Quantum free energy of two quartic oscillators with a biquadratic coupling at T = 1

With ħ and Boltzmann's constant 1, H = (p_x² + p_y²)/2 + V on the whole plane, and V = (1/2)x² + (9/2)y² + (1/4)x⁴ + (1/4)y⁴ + (1/2)x²y². Bound F = −T ln Z, where Z = tr e^(−H/T).

Bounds are rounded outwards (lower ones down, upper ones up), and the gaps between them come from the printed numbers, unless stated otherwise.

Take a Gaussian state centred at 0 with covariances [1/2, 0; 0, 1/6] in position and [5/4, 0; 0, 7/4] in momentum. By Wick, ⟨x⁴⟩ = 3/4, ⟨x²y²⟩ = 1/12, ⟨y⁴⟩ = 1/12, ⟨x²⟩ = 1/2 and ⟨y²⟩ = 1/6, so ⟨H⟩ = 3/2 + 3/16 + 1/24 + 1/48 + 1/4 + 3/4 = 11/4. The covariances' product has eigenvalues (n + ½)² = 7/24, 5/8, and those Bose occupations give the entropy S = Σ[(n + 1)ln(n + 1) − n ln n] ≈ 0.85807. Any state has ⟨H⟩ − TS ≥ F (Gibbs–Bogoliubov), so F ≤ 1.8920.

Oscillator states |n,m⟩ of frequencies 3/2 and 3 have ⟨H⟩ = (1/6)n² + (1/9)nm + (1/24)m² + (47/36)n + (223/72)m + 313/144, whose lowest values are 2.174, 3.646, 5.313, 5.451, 6.896, 7.590. By Peierls's inequality their Boltzmann factors sum to at most Z, so all those with n, m ≤ 17 together give F ≤ 1.8901.

From below, V = (5/6)x² + (14/3)y² − 5/36 + P with P = (1/4)(x² − 2/3)² + (1/4)(y² − 1/3)² + (1/2)(xy)² ≥ 0. Dropping P lowers every level, and leaves a harmonic well with floor −5/36 and ω² = 5/3, 28/3. The floor plus Σ T ln(2 sinh(ω/2T)), about −0.13889 + 0.32392 + 1.47926, gives F ≥ 1.6642.

Golden–Thompson, tr e^(A+B) ≤ tr e^A e^B, puts F above its classical value: Z ≤ (T/2π) ∫e^(−V/T). The first factor is 0.159155, and interval arithmetic puts the integral at most 1.5658, so F ≥ 1.3894.

Jensen's inequality for paths about their centroid (Feynman–Hibbs) smears V with variance 1/(12T) = 1/12 into (1/4)x⁴ + (1/2)x²y² + (1/4)y⁴ + (2/3)x² + (14/3)y² + 31/72. The same formula then bounds Z from below, with an integral of at least 0.93164, so F ≤ 1.9087.

Another split, picked for its gap in a larger basis, is V = (5/2)x² + (11/2)y² − 5 + P with P = (1/4)(x² − 4)² + (1/4)(y² − 2)² + (1/2)(xy)². Now keep P, and let Π project on the harmonic well's states of few quanta. The levels of ΠHΠ bound F from above. Replacing P by the smaller PΠ(ΠPΠ)⁻¹ΠP (Bazley–Fox) bounds it from below, and changes only finitely many harmonic levels, so the rest sum exactly. Gaps are relative to the estimated mean energy above V's minimum, Δ ≈ 2.71.
quanta | states | F ≥ | F ≤ | gap/Δ | time
1 | 3 | 1.092 | 2.018 | 34% | <0.01 s
2 | 6 | 1.736 | 1.918 | 6.7% | <0.01 s
4 | 15 | 1.8729 | 1.8770 | 0.15% | <0.01 s
6 | 28 | 1.87509 | 1.87538 | 0.011% | <0.01 s
8 | 45 | 1.875170 | 1.875194 | 0.00089% | <0.01 s
12 | 91 | 1.8751764 | 1.8751767 | 1.1×10⁻⁵% | 0.02 s
With 15 states the first levels lie in [2.1689, 2.1691], [3.619, 3.622], [5.299, 5.301], [5.324, 5.328], [6.838, 6.841], [7.02, 7.43]. With the first split, 45 states would leave an unrounded gap of 0.012% of Δ. That split's harmonic bound beats the first row's lower bound.

These are the bounds on F over a range of temperatures, with each simple method's parameters chosen anew.
T | harmonic: F ≥ | classical: F ≥ | 91 states | Gaussian: F ≤ | Peierls: F ≤ | Hibbs: F ≤
2 | 0.093 | 0.247 | [0.527, 0.528] | 0.578 | 0.558 | 0.533
1 | 1.664 | 1.389 | [1.875, 1.876] | 1.892 | 1.891 | 1.909
1/2 | 2.008 | 1.340 | [2.140, 2.141] | 2.148 | 2.147 | 2.330
1/4 | 2.055 | 0.998 | [2.168, 2.169] | 2.174 | 2.173 | 2.989